Ground-state energy of soft matter in the plane with the soft-core repulsion 1/(1 + (r/1.65)¹²)

Identical classical particles lie in the plane at mean density 1, with the pair energy v(r) = 1/(1 + (r/1.65)¹²). They may coincide. Bound e₀, the infimum of the energy per particle e over all periodic configurations, with any cell and any number of particles in it.

Bounds are rounded outwards (lower ones down, upper ones up). Unless stated otherwise, gaps come from the printed bounds.

Poisson summation gives, for any smooth and rapidly falling radial h,
e = [ĥ(0) − h(0)]/2 + ½ Σ n (v − h)(r) + ½ Σ m ĥ(k),
where n is the mean number of partners at distance r, m ≥ 0 is the Bragg intensity at |k| > 0 (1 for each reciprocal vector of a lattice), and transforms use exp(−2πik·x). The first term is Cohn and Kumar's bound if h ≤ v and ĥ ≥ 0. Numerically v̂(0) = 8.957, and v̂ dips to −0.88 at k = 0.48, so h = v isn't allowed. The triangular crystal has its first Bragg shell at 1.075, and putting that at the dip would take (1.075/0.48)² = 5.0 particles per site.

The best trial crystal from a wider scan, and four of its rivals, with each pair on a site costing v(0) = 1. Both v and e use the unrounded r, and e covers all shells, with the tail bounded.
crystal | per site | first three r (n) on other sites | v(r) | e, at most
triangular | 4 | 2.149 (24), 3.722 (24), 4.298 (24) | 0.0403, 5.75×10⁻⁵, 1.02×10⁻⁵ | 1.98385
triangular | 5 | 2.403 (30), 4.162 (30), 4.806 (30) | 0.0109, 1.51×10⁻⁵, 2.68×10⁻⁶ | 2.164
square | 4 | 2 (16), 2.828 (16), 4 (16) | 0.0904, 0.00155, 2.43×10⁻⁵ | 2.237
square | 5 | 2.236 (20), 3.162 (20), 4.472 (20) | 0.0254, 0.000407, 6.36×10⁻⁶ | 2.259
triangular | 6 | 2.632 (36), 4.559 (36), 5.264 (36) | 0.00367, 5.05×10⁻⁶, 8.99×10⁻⁷ | 2.567

A certificate of degree 3. With x = 0.25πr² and y = πk²/0.25, the transform takes x, x², x³ times e⁻ˣ to 1 − y, 2 − 4y + y², 6 − 18y + 9y² − y³ times 0.25^(−1) e⁻ʸ. So
h = (0.9999 + 0.1827x + 0.1925x² − 0.05651x³) e⁻ˣ has
ĥ = 0.25^(−1) (1.22854 + 0.06448y − 0.31609y² + 0.05651y³) e⁻ʸ.
Interval arithmetic proves h ≤ v and ĥ ≥ 0. It's nearly tight at r = 0 (v = 1.000, h = 0.9999), r = 2.19 (v = 0.03237, h = 0.03236) and k = 0.54 (ĥ = 0.00010). With ĥ(0) = 4.9142 it gives e₀ ≥ 1.957.

Higher degrees, verified in the same way, with the best of five widths. Gaps are relative to the upper bound. The shells (uncertified) are the first with a weight over 0.001 in the relaxed optimum, the cheapest n, m ≥ 0 that obey Poisson's formula to that degree. No configuration need have them.
degree | x/πr² | r (n) | k (m) | lower bound | gap | seconds (for that width)
3 | 0.25 | 0 (3.07), 2.187 (25.5) | 0.537 (6.26) | 1.9576 | 1.3% | 0.07
7 | 0.25 | 0 (3.1), 2.178 (24.7), 3.89 (38.3) | 0.531 (6.03), 0.948 (9.33) | 1.97776 | 0.31% | 0.1
15 | 0.25 | 0 (3.1), 2.177 (24.6), 3.773 (24.9) | 0.53 (6), 0.919 (6.07) | 1.97999 | 0.19% | 0.2
27 | 0.25 | 0 (3.1), 2.177 (24.6), 3.77 (24.6) | 0.53 (6), 0.919 (6) | 1.98002 | 0.19% | 0.4
Degree 41 gave no better verified bound. So 1.98002 ≤ e₀ ≤ 1.98385.

The gap, from unrounded values, shell by shell in the best trial state:
shell | n or m | share of gap
r = 0 | 3 | under 0.1%
r = 2.149 | 24 | 71.5%
r = 3.722 | 24 | 1.6%
k = 0.537 | 6 | 24.8%
k = 0.931 | 6 | 1.0%
k = 1.075 | 6 | 0.5%
Farther shells supply 0.6%.

The last h also proves e₀ ≥ 2.48002ρ − 0.5 at every density ρ. If no two particles are closer than r₀, h ≤ v is only needed beyond it, and degree 41 gives e ≥ 1.98238 for r₀ = 0.05 and e ≥ 1.98955 for r₀ = 0.1. So no configuration that keeps all particles 0.1 apart can reach e₀.